Ground-state energy of soft matter in 8 dimensions with the double-Gaussian potential exp(−1.2r²) − 0.5 exp(−2.4r²)

Identical classical particles lie in 8 dimensions at mean density 1, with the pair energy v(r) = exp(−1.2r²) − 0.5 exp(−2.4r²). They may coincide. Bound e₀, the infimum of the energy per particle e over all periodic configurations, with any cell and any number of particles in it.

Bounds are rounded outwards (lower ones down, upper ones up). Unless stated otherwise, gaps come from the printed bounds, and shares of the gap are rounded so that they add up.

Poisson summation gives, for any smooth and rapidly falling radial h,
e = [ĥ(0) − h(0)]/2 + ½ Σ n (v − h)(r) + ½ Σ m ĥ(k),
where n is the mean number of partners at distance r, m ≥ 0 is the Bragg intensity at |k| > 0 (1 for each reciprocal vector of a lattice), and transforms use exp(−2πik·x). The first term is Cohn and Kumar's bound if h ≤ v and ĥ ≥ 0. Numerically v̂(0) = 45.508, and v̂ dips to −0.011 at k = 1.01, so h = v isn't allowed. The E₈ crystal has its first Bragg shell at 1.414, and putting that at the dip would take (1.414/1.01)⁸ = 15 particles per site.

The best trial crystal from a wider scan, and four of its rivals, with each pair on a site costing v(0) = 0.5. Both v and e use the unrounded r, and e covers all shells, with the tail bounded.
crystal | per site | first three r (n) on other sites | v(r) | e, at most
E₈ | 22 | 2.081 (5280), 2.943 (47520), 3.605 (147840) | 0.00551, 3.06×10⁻⁵, 1.69×10⁻⁷ | 20.5448929
E₈ | 23 | 2.093 (5520), 2.96 (49680), 3.625 (154560) | 0.00520, 2.72×10⁻⁵, 1.42×10⁻⁷ | 20.54824
E₈ | 21 | 2.069 (5040), 2.926 (45360), 3.584 (141120) | 0.00585, 3.45×10⁻⁵, 2.02×10⁻⁷ | 20.54874
E₈ | 24 | 2.104 (5760), 2.975 (51840), 3.644 (161280) | 0.00492, 2.43×10⁻⁵, 1.20×10⁻⁷ | 20.5585
E₈ | 20 | 2.057 (4800), 2.908 (43200), 3.562 (134400) | 0.00623, 3.90×10⁻⁵, 2.44×10⁻⁷ | 20.5601

A certificate of degree 3. With x = 0.25πr² and y = πk²/0.25, the transform takes x, x², x³ times e⁻ˣ to 4 − y, 20 − 10y + y², 120 − 90y + 18y² − y³ times 0.25^(−4) e⁻ʸ. So
h = (0.4996 − 0.1401x + 0.01281x² − 0.0003924x³) e⁻ˣ has
ĥ = 0.25^(−4) (0.148312 + 0.047316y + 0.0057468y² + 0.0003924y³) e⁻ʸ.
Interval arithmetic proves h ≤ v and ĥ ≥ 0. It's nearly tight at r = 0 (v = 0.5000, h = 0.4996), r = 2.38 (v = 0.001116, h = 0.001114) and r = 4.21 (v = 5.795×10⁻¹⁰, h = −2.417×10⁻⁸). With ĥ(0) = 37.968 it gives e₀ ≥ 18.7.

Higher degrees, verified in the same way, with the best of five widths. Gaps are relative to the correlation energy, 2.209, by which the upper bound undercuts the 22.754 of uncorrelated particles. The shells (uncertified) are the first with a weight over 0.001 in the relaxed optimum, the cheapest n, m ≥ 0 that obey Poisson's formula to that degree. No configuration need have them.
degree | x/πr² | r (n) | k (m) | lower bound | gap | seconds (for that width)
3 | 0.25 | 0 (33.6), 2.375 (1.84×10⁴), 4.206 (4.74×10⁶) | – | 18.81 | 79% | 0.02
7 | 0.5 | 0 (22.9), 2.127 (6507), 3.154 (116112) | 0.961 (269), 1.409 (3914) | 20.429 | 5.2% | 0.03
15 | 0.6 | 0 (21), 2.083 (5331), 2.955 (5.07×10⁴) | 0.961 (242), 1.363 (2270) | 20.53775 | 0.32% | 0.07
27 | 0.5 | 0 (21), 2.081 (5290), 2.944 (4.77×10⁴) | 0.961 (240), 1.359 (2165) | 20.544539 | 0.016% | 0.2
41 | 0.5 | 0 (21), 2.082 (5287), 2.944 (4.76×10⁴) | 0.961 (240), 1.359 (2160) | 20.5448751 | 0.00081% | 0.4
So 20.5448751 ≤ e₀ ≤ 20.5448929.

The gap, from unrounded values, shell by shell in the best trial state:
shell | n or m | share of gap
r = 0 | 21 | 8.1%
r = 2.081 | 5280 | 4.3%
r = 2.943 | 47520 | 2.1%
k = 0.961 | 240 | 8.6%
k = 1.359 | 2160 | 1.8%
k = 1.664 | 6720 | 0.9%
Farther shells supply 74.2%.

The last h also proves e₀ ≥ 20.79487505ρ − 0.24999995 at every density ρ. If no two particles are closer than r₀, h ≤ v is only needed beyond it, and degree 41 gives e ≥ 20.5569 for r₀ = 0.05. So no configuration that keeps all particles 0.05 apart can reach e₀.